A one-dimensional cluster A₃BC with contact forces

The real line holds three bosons A of mass 1, one particle B of mass 5 and one particle C of mass 1. H = Σpᵢ²/2mᵢ + Σgᵢⱼδ(xᵢ − xⱼ) over ten pairs (ħ = 1), where g(AA) = −1, g(AB) = −3, g(AC) = −2 and g(BC) = −2. Is A₃BC stable, and where is the bottom E of its spectrum?

Decimal bounds, including those on the margin of stability, are rounded outwards (lower ones down, upper ones up). Percentages come from the printed bounds.

A pair of reduced mass μ has the cusp exp(−κ|x|), with κ = −μg: κ(AA) = 1 × 1/2 = 1/2, κ(AB) = 3 × 5/6 = 5/2, κ(AC) = 2 × 1/2 = 1 and κ(BC) = 2 × 5/6 = 5/3. So A₂ is bound at −½ × 1/2 × 1 = −1/4, AB is bound at −½ × 5/2 × 3 = −15/4, AC is bound at −½ × 1 × 2 = −1 and BC is bound at −½ × 5/3 × 2 = −5/3.

Hall–Post: the internal kinetic energy is the sum of the pairs' relative ones with weights (mᵢ + mⱼ)/9, and each weight divides that pair's energy. That gives E ≥ −3 × (1/4)/(2/9) − 3 × (15/4)/(2/3) − 3 × 1/(2/9) − (5/3)/(2/3) = −145/4 = −36.2500.

Barta: E is at least the least Hψ/ψ of any positive ψ. The product ψ of the ten cusps cancels every δ, and decays in each gap at the rate a = Σκ of the pairs spanning it. With vᵢ = −∂ᵢ ln ψ/mᵢ, the ten orderings up to reflection have
ordering | a | v | Hψ/ψ = −Σ½mv² | probability, rounded to sum to 1
AAABC | 9/2, 8, 21/2, 14/3 | −9/2, −7/2, −5/2, 7/6, 14/3 | −101/3 | 0.0955
AAACB | 9/2, 8, 21/2, 55/6 | −9/2, −7/2, −5/2, 4/3, 11/6 | −86/3 | 0.0486
AABAC | 9/2, 8, 43/6, 14/3 | −9/2, −7/2, 1/6, 5/2, 14/3 | −91/3 | 0.1399
AABCA | 9/2, 8, 43/6, 9/2 | −9/2, −7/2, 1/6, 8/3, 9/2 | −30 | 0.1451
AACAB | 9/2, 8, 26/3, 55/6 | −9/2, −7/2, −2/3, −1/2, 11/6 | −25 | 0.0589
AACBA | 9/2, 8, 26/3, 9/2 | −9/2, −7/2, −2/3, 5/6, 9/2 | −85/3 | 0.1199
ABAAC | 9/2, 26/3, 43/6, 14/3 | −9/2, −5/6, 3/2, 5/2, 14/3 | −27 | 0.1291
ABACA | 9/2, 26/3, 43/6, 9/2 | −9/2, −5/6, 3/2, 8/3, 9/2 | −80/3 | 0.1339
ACAAB | 9/2, 43/6, 26/3, 55/6 | −9/2, −8/3, −3/2, −1/2, 11/6 | −70/3 | 0.0657
BAAAC | 55/6, 26/3, 43/6, 14/3 | −11/6, 1/2, 3/2, 5/2, 14/3 | −71/3 | 0.0634
The least value, in AAABC, proves E ≥ −101/3 ≥ −33.6667. The probabilities go as 1/Πa, and averaging with their unrounded values gives E ≤ −28.1641.

The v need not be a gradient. Squaring ∂ᵢ + mᵢvᵢ proves E ≥ −max Σ½mv² whenever the separation speeds of two neighbours, before and after their exchange, add up to at least −2g: 2 for AA, 6 for AB, 4 for AC and 4 for BC. The optimum rounds to this, with v reversed and negated in mirror images.
ordering | v | Σ½mv²
AAABC | −4.25, −3.25, −2.25, 1.13, 4.06 | 28.2778
AAACB | −4.45, −3.45, −2.45, 0.84, 1.91 | 28.3268
AABAC | −4.26, −3.26, 0.06, 2.68, 4.55 | 28.33905
AABCA | −4.33, −3.33, 0.13, 2.43, 4.56 | 28.3104
AACAB | −4.64, −3.64, −1.22, −0.51, 2 | 28.26385
AACBA | −4.51, −3.51, −0.81, 0.89, 4.38 | 28.2306
ABAAC | −4.26, −0.99, 1.69, 2.69, 4.83 | 28.2346
ABACA | −4.36, −0.97, 1.57, 2.87, 4.73 | 28.3944
ACAAB | −4.82, −3.16, −1.58, −0.58, 2.03 | 28.32765
BAAAC | −2.03, 0.7, 1.7, 2.7, 5.04 | 28.33805
In AABAC, for instance, AA has 2 × 1 = 2, AB has 3.32 + 2.68 = 6 with ABAAC, BA has 2.62 + 3.38 = 6 with AAABC and AC has 1.87 + 2.13 = 4 with AABCA. Hence E ≥ −28.3944.

For an upper bound, let the rate in a gap depend freely on the two groups that it separates: a = 4.5 for A–A₂BC, 9.6 for B–A₃C, 4.6 for C–A₃B, 7.9 for A₂–ABC, 8.9 for AB–A₂C, 7.3 for AC–A₂B and 10.2 for BC–A₃.
ordering | probability, rounded to sum to 1 | v | Σ½mv² | contacts Σga
AAABC | 0.1030 | −4.5, −3.4, −2.3, 1.12, 4.6 | 32.27 | −4.5 − 7.9 − 30.6 − 9.2 = −52.2
AAACB | 0.0493 | −4.5, −3.4, −2.3, 0.6, 1.92 | 27.95 | −4.5 − 7.9 − 20.4 − 19.2 = −52
AABAC | 0.1439 | −4.5, −3.4, 0.12, 2.7, 4.6 | 30.17 | −4.5 − 23.7 − 21.9 − 9.2 = −59.3
AABCA | 0.1471 | −4.5, −3.4, 0.12, 2.8, 4.5 | 29.99 | −4.5 − 23.7 − 14.6 − 9 = −51.8
AACAB | 0.0566 | −4.5, −3.4, −1, −0.7, 1.92 | 25.87 | −4.5 − 15.8 − 17.8 − 28.8 = −66.9
AACBA | 0.1207 | −4.5, −3.4, −1, 0.88, 4.5 | 28.47 | −4.5 − 15.8 − 17.8 − 13.5 = −51.6
ABAAC | 0.1277 | −4.5, −0.88, 1.6, 2.7, 4.6 | 27.57 | −13.5 − 26.7 − 7.3 − 9.2 = −56.7
ABACA | 0.1306 | −4.5, −0.88, 1.6, 2.8, 4.5 | 27.39 | −13.5 − 26.7 − 14.6 − 9 = −63.8
ACAAB | 0.0612 | −4.5, −2.8, −1.6, −0.7, 1.92 | 24.79 | −9 − 14.6 − 8.9 − 28.8 = −61.3
BAAAC | 0.0599 | −1.92, 0.7, 1.6, 2.7, 4.6 | 24.97 | −28.8 − 8.9 − 7.3 − 9.2 = −54.2
The unrounded entries give E ≤ −28.2163, and sums of 3, 8 and 24 such functions, with identical particles told apart and then symmetrized, give −28.2320, −28.2532 and −28.2596 (1.8 s).

Against E ≤ −28.2596, relative gaps are 28% for Hall–Post, 19% for Barta and 0.15% for the unrounded v, whose bound is −28.3034 (20 ms). Uncertified, the optimum's multipliers (and the trial state) give probability 0.153 (0.149) to AABAC, 0.153 (0.149) to AABCA and 0.128 (0.130) to ABACA, the trial state's three likeliest orderings, while ⟨δ⟩ is 2.13 (2.13) for AA, 3.36 (3.36) for AB, 2.31 (2.29) for AC and 3.05 (3.07) for BC.

The same bound on the fragments gives thresholds of at least −17.0704 for A + A₂BC, −16 for C + A₃B, −10 for AC + A₂B, at least −8.5082 for A₂ + ABC, at least −6.6228 for AB + A₂C, at least −5.8600 for B + A₃C and −8/3 for BC + A₃. So A₃BC is stable, by at least 11.1892, or about 40% of |E|.